Bounds on Li₂H₂⁶⁺ (triangle with a long tail, R = 1.25 bohr) carried over from other molecules

Two electrons move in the continuum around fixed nuclei: Li(1), Li(2) and H(1) form an equilateral triangle of side R, and H(2) is a distance 2R beyond H(1), on the line from the triangle's centre, where R = 1.25. In atomic units Ĥ = h₁ + h₂ + 1/r₁₂, with h = −∇²/2 − 3/r_Li(1) − 3/r_Li(2) − 1/r_H(1) − 1/r_H(2). Energies omit the nuclear repulsion, 2·3/1.25 + 9/1.25 + 1/2.5 + 2·3/3.637 ≈ 14.050. The point group is C2v, with Li(1) at (0, 0.63, −0.58), Li(2) at (0, −0.63, −0.58), H(1) at (0, 0, 0.50) and H(2) at (0, 0, 3.00). How well do certified results for other charges and sizes bound the energy E of its lowest singlet and triplet, with no new integral?

Bounds are rounded outwards (lower ones down, upper ones up), with L/κ and its weighted sum rounded down and the cost of missing charge up. Percentages come from the printed numbers.

Let another molecule have the certified lower bound L, and fit on some of these centres when enlarged κ times. Scaling gives κT − ΣZ/r + 1/r₁₂ ≥ L/κ with its charges Z, where T is the kinetic energy. Averaging over equivalent placings shares those charges out. From a library of solved molecules of comparable charge and size, a linear program picks some, with weights w that use no more repulsion than Ĥ has (Σw ≤ 1), and leave a share t = 1 − Σwκ ≥ 0 of T. If charges totalling z are missing once w is rounded down, they and tT are bounded like a hydrogenic atom, which costs z²/t for singlets and 5z²/(8t) for triplets. Then E is at least Σ wL/κ less that cost. Each row names a molecule, its charges and the centres that it is put on, and κ is the first two centres' distance here over that in the molecule (rounded up if irrational).

singlets of diatomics | L | κ | Z at Li(1) | Z at H(1) | Z at H(2) | L/κ | w
Li₂⁴⁺ (3, 3) on Li(1), Li(2) | −11.539 | 1.25/2 = 0.625 | 3 | 0 | 0 | −18.463 | 6/31
Li₂⁴⁺ (3, 3) on H(1), H(2) | −10.670 | 2.5/3 = 5/6 | 0 | 3 | 3 | −12.804 | 9/31
Be₂⁶⁺ (4, 4) on H(1), H(2) | −18.805 | 2.5/2.5 = 1 | 0 | 4 | 4 | −18.805 | 1/31
B₂⁸⁺ (5, 5) on Li(1), Li(2) | −34.558 | 1.25/1 = 1.25 | 5 | 0 | 0 | −27.647 | 15/31
weighted sum |  | 1 | 3 | 1 | 1 | −21.2750 | 1

No charge is missing, so E ≥ −21.2750.

singlets of up to three centres | L | κ | Z at Li(1) | Z at H(1) | Z at H(2) | L/κ | w
B₂⁸⁺ (5, 5) on Li(1), H(2) | −29.508 | 3.636641/2 ≈ 1.81833 | 2.5 | 0 | 5 | −16.229 | 0.2
C₂¹⁰⁺ (6, 6) on Li(1), Li(2) | −50.861 | 1.25/0.8 = 1.5625 | 6 | 0 | 0 | −32.552 | 0.14
He₂H³⁺ (2, 2, 1) on Li(1), Li(2), H(1) | −6.062 | 1.25/2.5 = 0.5 | 2 | 1 | 0 | −12.124 | 0.474
Li₂He⁶⁺ (3, 3, 2) on Li(1), Li(2), H(1) | −15.419 | 1.25/1.5 = 5/6 | 3 | 2 | 0 | −18.503 | 0.031
Be₂Li⁹⁺ (4, 4, 3) on Li(1), Li(2), H(1) | −26.987 | 1.25/1.25 = 1 | 4 | 3 | 0 | −26.987 | 0.154
weighted sum |  | 749437/750000 | 2.997 | 0.998 | 1 | −18.2795 | 0.999

With z = 2·0.003 + 0.002 and t = 563/750000, E ≥ −18.2795 − 0.0853 = −18.3648.

singlets of up to four centres | L | κ | Z at Li(1) | Z at H(1) | Z at H(2) | L/κ | w
He₂H₂⁴⁺ (2, 2, 1, 1) on Li(1), Li(2), H(1), H(2) | −8.275 | 1.25/1.5 = 5/6 | 2 | 1 | 1 | −9.930 | 0.325
LiHe₂H⁶⁺ (2, 2, 1, 3) on Li(1), Li(2), H(1), H(2) | −11.446 | 1.25/1.25 = 1 | 2 | 1 | 3 | −11.446 | 0.225
C₂¹⁰⁺ (6, 6) on Li(1), Li(2) | −50.861 | 1.25/0.8 = 1.5625 | 6 | 0 | 0 | −32.552 | 0.2
He₂H³⁺ (2, 2, 1) on Li(1), Li(2), H(1) | −6.062 | 1.25/2.5 = 0.5 | 2 | 1 | 0 | −12.124 | 0.05
Li₂He⁶⁺ (3, 3, 2) on Li(1), Li(2), H(1) | −15.419 | 1.25/1.5 = 5/6 | 3 | 2 | 0 | −18.503 | 0.2
weighted sum |  | 1 | 3 | 1 | 1 | −16.6198 | 1

No charge is missing, so E ≥ −16.6198. From above, the library's best singlet trial function for this shape, that of He₂H₂⁴⁺ (2, 2, 1, 1) on Li(1), Li(2), H(1), H(2), with κ = 5/6, has T ≤ 3.433, 1/r₁₂ ≤ 0.869 and Σ1/r ≥ 2.627 at Li(1)/Li(2), 1.586 at H(1) and 0.478 at H(2), so E ≤ 3.433/(5/6)² + (0.869 − 6·2.627 − 1.586 − 0.478)/(5/6) ≤ −15.404.

triplets of diatomics | L | κ | Z at Li(1) | Z at H(1) | Z at H(2) | L/κ | w
Be₂⁶⁺ (4, 4) on H(1), H(2) | −18.805 | 2.5/2.5 = 1 | 0 | 4 | 4 | −18.805 | 0.25
B₂⁸⁺ (5, 5) on Li(1), Li(2) | −34.001 | 1.25/1 = 1.25 | 5 | 0 | 0 | −27.201 | 0.6
weighted sum |  | 1 | 3 | 1 | 1 | −21.0219 | 0.85

No charge is missing, so E ≥ −21.0219.

triplets of up to three centres | L | κ | Z at Li(1) | Z at H(1) | Z at H(2) | L/κ | w
B₂⁸⁺ (5, 5) on Li(1), H(2) | −29.508 | 3.636641/2 ≈ 1.81833 | 2.5 | 0 | 5 | −16.229 | 0.2
C₂¹⁰⁺ (6, 6) on Li(1), Li(2) | −49.728 | 1.25/0.8 = 1.5625 | 6 | 0 | 0 | −31.826 | 0.14
He₂H³⁺ (2, 2, 1) on Li(1), Li(2), H(1) | −6.008 | 1.25/2.5 = 0.5 | 2 | 1 | 0 | −12.016 | 0.474
Li₂He⁶⁺ (3, 3, 2) on Li(1), Li(2), H(1) | −15.049 | 1.25/1.5 = 5/6 | 3 | 2 | 0 | −18.059 | 0.031
Be₂Li⁹⁺ (4, 4, 3) on Li(1), Li(2), H(1) | −26.541 | 1.25/1.25 = 1 | 4 | 3 | 0 | −26.541 | 0.154
weighted sum |  | 749437/750000 | 2.997 | 0.998 | 1 | −18.0442 | 0.999

With z = 2·0.003 + 0.002 and t = 563/750000, E ≥ −18.0442 − 0.0533 = −18.0975.

triplets of up to four centres | L | κ | Z at Li(1) | Z at H(1) | Z at H(2) | L/κ | w
He₃H⁵⁺ (2, 2, 1, 2) on Li(1), Li(2), H(1), H(2) | −8.780 | 1.25/1.25 = 1 | 2 | 1 | 2 | −8.780 | 0.5
B₂⁸⁺ (5, 5) on Li(1), Li(2) | −34.001 | 1.25/1 = 1.25 | 5 | 0 | 0 | −27.201 | 0.25
He₂H³⁺ (2, 2, 1) on Li(1), Li(2), H(1) | −6.008 | 1.25/2.5 = 0.5 | 2 | 1 | 0 | −12.016 | 0.125
Be₂Li⁹⁺ (4, 4, 3) on Li(1), Li(2), H(1) | −26.541 | 1.25/1.25 = 1 | 4 | 3 | 0 | −26.541 | 0.125
weighted sum |  | 1 | 3 | 1 | 1 | −16.0099 | 1

No charge is missing, so E ≥ −16.0099. From above, the library's best triplet trial function for this shape, that of He₂H₂⁴⁺ (2, 2, 1, 1) on Li(1), Li(2), H(1), H(2), with κ = 5/6, has T ≤ 4.634, 1/r₁₂ ≤ 0.633 and Σ1/r ≥ 2.753 at Li(1)/Li(2), 1.428 at H(1) and 0.468 at H(2), so E ≤ 4.634/(5/6)² + (0.633 − 6·2.753 − 1.428 − 0.468)/(5/6) ≤ −14.664.

Solving this system directly shows the losses. In brackets is each bound's distance from the direct upper bound, relative to the ionization energy (the ion's ground energy, from a separate trial function, less this level's upper bound: −8.513 + 15.768 = 7.255 for ¹A₁, −8.513 + 15.042 = 6.529 for ³B₂):

spin | direct enclosure | direct, without electron repulsion | carried lower bounds | carried upper bound
singlet | [−15.7689349, −15.7689146] | −17.042 (18%) | −21.2750 (76%), −18.3648 (36%), −16.6198 (12%) | −15.404 (5.0%)
triplet | [−15.04294709, −15.04293971] | −15.882 (13%) | −21.0219 (92%), −18.0975 (47%), −16.0099 (15%) | −14.664 (5.8%)